Delsarte–Yudin bounds for 25 particles on the sphere S² with the Yukawa repulsion exp(−3r)/r

N = 25 classical particles lie on the unit sphere in ℝ³, and r is the chord between two. The energy E sums exp(−3r)/r over all 300 pairs, and E₀ is its minimum.

Bounds are rounded outwards (lower ones down, upper ones up). Gaps come from the printed bounds, and shares of the gap are rounded so that they add up.

Write exp(−3r)/r as f(t), with t = x·y = 1 − r²/2. The zonal polynomials of S² are P₁ = t, P₂ = (3t² − 1)/2, P₃ = (5t³ − 3t)/2, P₄ = (35t⁴ − 30t² + 3)/8, P₅ = (63t⁵ − 70t³ + 15t)/8, P₆ = (231t⁶ − 315t⁴ + 105t² − 5)/16, … By the addition theorem, each structure factor S_k = 1 + (2/25) Σ_pairs P_k(t) is a sum of squares. For h = Σ c_k P_k,
E = 312.5 c₀ − 12.5 h(1) + Σ_pairs (f − h) + 12.5 Σ_(k≥1) c_k S_k,
so E₀ ≥ 312.5 c₀ − 12.5 h(1) if h ≤ f and c₁, c₂, … ≥ 0.

Where should h touch f? The uniform moments are ⟨t^j⟩ = 0, 1/3, 0, 1/5, 0, 1/7, 0, 1/9, … If S₁ to S_m vanished, a particle's 24 partners would have Σ t^j = 25⟨t^j⟩ − 1 = −1, 22/3, −1, 4, −1, 18/7, −1, 16/9, … up to j = m. Rule m, the Gauss or Radau quadrature for these sums, puts w partners at each root t of a polynomial. As f's derivatives are nonnegative, its Hermite interpolant there is an h ≤ f. Each has c_k ≥ 0, and proves E₀ ≥ 12.5 Σ w f. The last column is the rule's own 1 + Σ w P_(m+1)(t), which no real configuration can make negative. All entries are calculated from the unrounded t and w.
m | polynomial | t (w) | f(t) | lower bound | S_(m+1)
1 | 24t + 1 | −1/24 (24) | 0.009122 | 2.73 | −11
2 | (t + 1)(69t − 19) | −1 (5.97), 0.275 (18.03) | 0.001239, 0.02244 | 5.14 | −11
3 | 63t² + 6t − 19 | −0.599 (11.87), 0.504 (12.13) | 0.002617, 0.05051 | 8.04 | −7.4
4 | (t + 1)(95t² − 26t − 19) | −1 (2.61), −0.331 (12.1), 0.605 (9.29) | 0.001239, 0.004590, 0.07802 | 9.79 | −7.2
5 | 80t³ + 15t² − 42t − 3 | −0.791 (6.44), −0.070 (10.4), 0.674 (7.16) | 0.001807, 0.008482, 0.1099 | 11.079 | −4.6
6 | (t + 1)(91t³ − 15t² − 39t + 3) | −1 (1.41), −0.617 (7.44), 0.076 (9.04), 0.706 (6.11) | 0.001239, 0.002525, 0.01245, 0.1306 | 11.635 | −3.4
7 | 63t⁴ + 28t³ − 42t² − 12t + 3 | −0.886 (3.59), −0.446 (7.03), 0.167 (7.8), 0.720 (5.58) | 0.001519, 0.003576, 0.01613, 0.1419 | 11.851 | 0
The rule for m = 8 is the same. Rule 7 has S₉ = 7.7, S₁₀ = 1.5, S₁₁ = −2.4, S₁₂ = 0.96, S₁₃ = −0.046.

For an explicit h of degree 5, round the nodes to −0.8, −0.8, −0.1, −0.1, 0.7, 0.7 (doubled where h is tangent). Calculated unrounded and shown to 5 decimals, f's divided differences are
order 0: 0.00178, 0.00178, 0.00788, 0.00788, 0.12639, 0.12639
order 1: 0.0033, 0.00871, 0.01951, 0.14814, 0.70016
order 2: 0.00773, 0.01543, 0.16079, 0.69002
order 3: 0.011, 0.09691, 0.66154
order 4: 0.05727, 0.37642
order 5: 0.21276
h = 0.00178 + 0.0033(t + 0.8) + 0.00773(t + 0.8)² + 0.011(t + 0.8)²(t + 0.1) + 0.05727(t + 0.8)²(t + 0.1)² + 0.21276(t + 0.8)²(t + 0.1)²(t − 0.7)
= 0.00948 + 0.01263t − 0.03185t² + 0.05239t³ + 0.29131t⁴ + 0.21276t⁵
= 0.05713 + 0.13525 P₁ + 0.14523 P₂ + 0.11552 P₃ + 0.06659 P₄ + 0.02702 P₅.
Here f − h = (t + 0.8)²(t + 0.1)²(t − 0.7)² f⁽⁶⁾(ξ)/720 ≥ 0, h(1) = 0.5467 and E₀ ≥ 11.01.

Rule 7 violates S₁₁ ≥ 0. Linear programs go further, with h ≤ f proved in interval arithmetic.
degree | k > 7 held at S_k ≈ 0 | nearest shells t (w) with w ≥ 0.01, uncertified | lower bound | next S_k ≤ −0.002 (k ≤ 24) | seconds
11 | 11 | −0.275 (3.37), 0.19 (7.21), 0.722 (5.5) | 11.872 | S₁₂ = −1.1 | 0.05
12 | 11, 12 | −0.165 (2.43), 0.199 (6.86), 0.723 (5.48) | 11.874 | S₁₃ = −1.9 | 0.05
13 | 11, 12, 13 | 0.058 (4.27), 0.266 (4.02), 0.725 (5.39) | 11.892 | S₂₀ = −0.045 | 0.04
20 | 11, 12, 13, 15, 20 | 0.061 (4.32), 0.267 (3.96), 0.725 (5.39) | 11.892 | S₂₂ = −0.12 | 0.06
24 | 11, 12, 13, 15, 20, 22 | 0.068 (4.16), 0.269 (3.88), 0.725 (5.39) | 11.893 | – | 0.09

The best of 1000 numerical descents has, numerically, the point group Cs and 15 kinds of site, with t from −0.967 to 0.768. Its verified energy gives 11.893 ≤ E₀ ≤ 12.006. Relative to the upper bound, the gap is 77% at degree 1, 57% at 2, 33% at 3, 18% at 4, 7.7% at 5, 3.1% at 6, 1.3% at 7, 1.1% at 11, 1.1% at 12, 0.95% at 13, 0.95% at 20 and 0.94% at 24.

Of the remaining gap of 0.113, Σ (f − h) supplies 56.4% (all shares are uncertified, and from unrounded values). Here the trial's pairs are assigned to the relaxed optimum's nearest shell in t:
r | partners, relaxed | partners, trial | share of gap
0.742 | 5.39 | 5.44 | 44.2%
1.209 | 3.88 | 3.52 | 4.2%
1.366 | 4.16 | 2.96 | 0.1%
1.424 | 0.25 | 2.08 | 0.4%
1.682 | 5.13 | 4.24 | 1.5%
1.810 | 2.24 | 2.72 | 0.8%
1.911 | 0.060 | 0.96 | 0.2%
1.952 | 2.89 | 2.08 | 5.0%
The S_k supply 43.6%, with 14.5% from those that the next table leaves out. Forbidding P_k at degree 24 adds the last column to the relative gap. A 0 means zero within the solvers' tolerance.
k | c_k | relaxed S_k | trial S_k | share of gap | loss
1 | 0.158 | 0 | 7.4×10⁻⁷ | under 0.1% | 93%
2 | 0.175 | 0 | 0.00017 | 0.3% | 71%
5 | 0.0587 | 0 | 0.015 | 9.5% | 14%
6 | 0.0260 | 0 | 0.024 | 6.9% | 5.8%
7 | 0.00887 | 0 | 0.051 | 5.1% | 1.7%
8 | 0 | 0.90 | 1.5 | 0% | 0
9 | 0 | 5.9 | 4.8 | 0% | 0
10 | 0 | 1.2 | 0.98 | 0% | 0
11 | 0.00184 | 0 | 0.36 | 7.3% | 0.17%

No slack term can exceed the gap, so a ground state has every r ≥ 0.48 (by interval bounds on the last f − h; the trial's least is 0.681) and S₁ ≤ 0.113/(12.5c₁) ≤ 0.058, or |Σx| ≤ 1.3.